Temple's bound for He₂H₂⁵⁺ as a piece of the face-centred cubic lattice

Nuclei 1–4, of charges 2, 2, 1, 1, are fixed at (0,0,0), (0,2,0), (1,1,0) and (2,1,1), in units of 1.5/√2. An electron in ℝ³, at distances r₁, …, r₄ from them, has H = −½Δ − 2/r₁ − 2/r₂ − 1/r₃ − 1/r₄ in atomic units. We enclose its ground energy E from a trial function's mean ⟨H⟩ and variance σ².

Bounds are rounded outwards (lower ones down, upper ones up), and gaps come from the printed numbers. Each basis's ⟨H⟩ and Eckart's numerator are rounded up, and ρ and Eckart's denominator down.

The point group Cs makes the sites within {1,2} equivalent. The distances, which the sums use unrounded, are
site | to 1 | to 2 | to 3 | to 4 | others' charge/distance, summed | ⟨H⟩ in its 1s orbital
1 | 0 | 2.12 | 1.5 | 2.60 | 1.99 | −3.99
3 | 1.5 | 1.5 | 0 | 1.5 | 3.33 | −3.42
4 | 2.60 | 2.60 | 1.5 | 0 | 2.21 | −2.59

The ground state has no node, so the group leaves it unchanged, and all trial functions below are invariant too. If ρ is at most the next level of that symmetry, then ⟨(H−E)(H−ρ)⟩ ≥ 0, so E ≥ ⟨H⟩ − σ²/(ρ − ⟨H⟩) once ⟨H⟩ < ρ. Birman–Schwinger with N Sturmian shells on each of the 4 sites and a bounded tail certifies these floors under the first three such levels:
N | lowest | second | third | time
2 | −5.64 | −3.90 | −3.53 | 20 ms
4 | −4.51 | −3.19 | −2.49 | 20 ms
6 | −4.38 | −3.08 | −2.45 | 60 ms
8 | −4.34 | −3.06 | −2.44 | 0.2 s
12 | −4.321 | −3.037 | −2.431 | 2.4 s
So take ρ = −3.04.

As a first trial function u, add up
e^(−0.3rᵢ²) + 10e^(−1.5rᵢ²) + 8e^(−10rᵢ²) for i = 1,2;
e^(−0.3r₃²) + 5e^(−1.5r₃²) + e^(−10r₃²).
With T = −½Δ and V = T − H, normalized u has ⟨T⟩ = 1.47, ⟨V⟩ = 5.68, ‖Tu‖² = 9.36, 2⟨Tu,Vu⟩ = 31.66 and ⟨V²⟩ = 43.17. So ⟨H⟩ is in [−4.22, −4.21] and σ² = ‖Hu‖² − ⟨H⟩² ≈ 9.36 − 31.66 + 43.17 − 17.73, from unrounded integrals, is at most 3.15, which gives E ≥ −4.22 − 3.15/1.17 ≥ −6.92.

Now give each site Gaussians with exponents 0.08×2.5ʲ, j = 0–31 for s, 1–10 for p, 1–6 for d and 2–4 for f, and keep their combinations of that symmetry; the interval integrals take 3.3 s. Temple uses the Ritz vector, and Lehmann's bound is Temple's maximized over the basis, which grows in j or in angular momentum, whichever gives the smaller σ². The split is the percentage of σ² within 0.06 of a site, from 0.06 to 0.6, and beyond 0.6 (uncertified).
basis | size | ⟨H⟩ | σ² ≤ | split | Temple | Lehmann | its gap/(−E)
s, j≤3 | 12 | −4.093 | 3.17 | 34/53/13 | −7.11 | −5.78 | 39%
s, j≤6 | 21 | −4.250 | 2.59 | 80/15/5 | −6.40 | −5.14 | 21%
s, j≤10 | 33 | −4.255 | 0.675 | 73/8/19 | −4.82 | −4.64 | 8.9%
s, j≤15 | 48 | −4.255 | 0.235 | 23/22/55 | −4.45 | −4.44 | 4.3%
sp, j≤15 | 118 | −4.3083 | 0.0654 | 75/5/20 | −4.360 | −4.342 | 0.78%
sp, j≤20 | 133 | −4.3083 | 0.0221 | 26/15/59 | −4.326 | −4.323 | 0.34%
spd, j≤20 | 199 | −4.31044 | 0.00615 | 83/3/14 | −4.3153 | −4.3147 | 0.099%
spd, j≤25 | 214 | −4.31044 | 0.00163 | 34/12/54 | −4.3118 | −4.3116 | 0.027%
spdf, j≤25 | 259 | −4.310521 | 0.000609 | 84/3/13 | −4.31101 | −4.31098 | 0.011%
spdf, j≤31 | 277 | −4.3105217 | 0.000137 | 27/14/59 | −4.310630 | −4.310617 | 0.0022%
In the last row Temple's bound is 0.000137/1.27 ≈ 0.00011 under ⟨H⟩, and beats the Sturmian floor −4.321.

Raising the top exponent from 7.1×10⁸ to 1.7×10¹¹ divides σ² by 4.4 and lifts Temple's bound by 0.00038, while the unrounded ⟨H⟩ moves by less than 10⁻⁹. A missing cusp costs variance in proportion to (charge × ψ)² at the site. The best ψ has |ψ| = 0.96 at {1,2}, |ψ| = 0.41 at {3} and |ψ| = 0.056 at {4}, which, counting every site, predicts shares of 98%, 2% and <1%; within 0.06 of the sites, the row spdf, j≤25 has 98%, 2% and <1%. In the row s, j≤6, Lehmann's vector cuts Temple's error, measured from −4.3105217, 2.5-fold although only 56% of it is the wanted state; 40% is the last row's second Ritz state, at −3.03.

Leaving out some of the 277 functions moves the two unrounded bounds as follows:
left out | ⟨H⟩ rises by | Lehmann falls by
j>10 | 2.3×10⁻⁵ | 0.13
exponents up to 0.2 | 1.6×10⁻⁵ | 5.6×10⁻⁵
p | 0.0049 | 0.027
d | 0.0013 | 0.0061
f | 7.4×10⁻⁵ | 0.00058
those on {1,2} | 0.26 | 0.17
those on {3} | 0.011 | 0.0079
those on {4} | 0.00019 | 0.00025

With ρ = −3.9 from N = 2, Temple's last gap would be 0.00033 in place of 0.00011. Ignoring symmetry, ρ couldn't exceed the first excited level, about −3.811 (uncertified), which would widen the gap at least 2.5-fold. Lehmann's method with two levels under ρ = −2.44 gives E ≥ −4.310586. Its floor for the second level of this symmetry, with the second Ritz value, puts that level in [−3.02967, −3.02951], which is [1.28085, 1.28108] above E. By Eckart's inequality, at most (⟨H⟩ − E)/(ρ − E) ≤ 6.5×10⁻⁵/1.27 ≤ 5.2×10⁻⁵ of the last Ritz vector's squared norm lies outside the true state. Altogether −4.310586 ≤ E ≤ −4.3105217.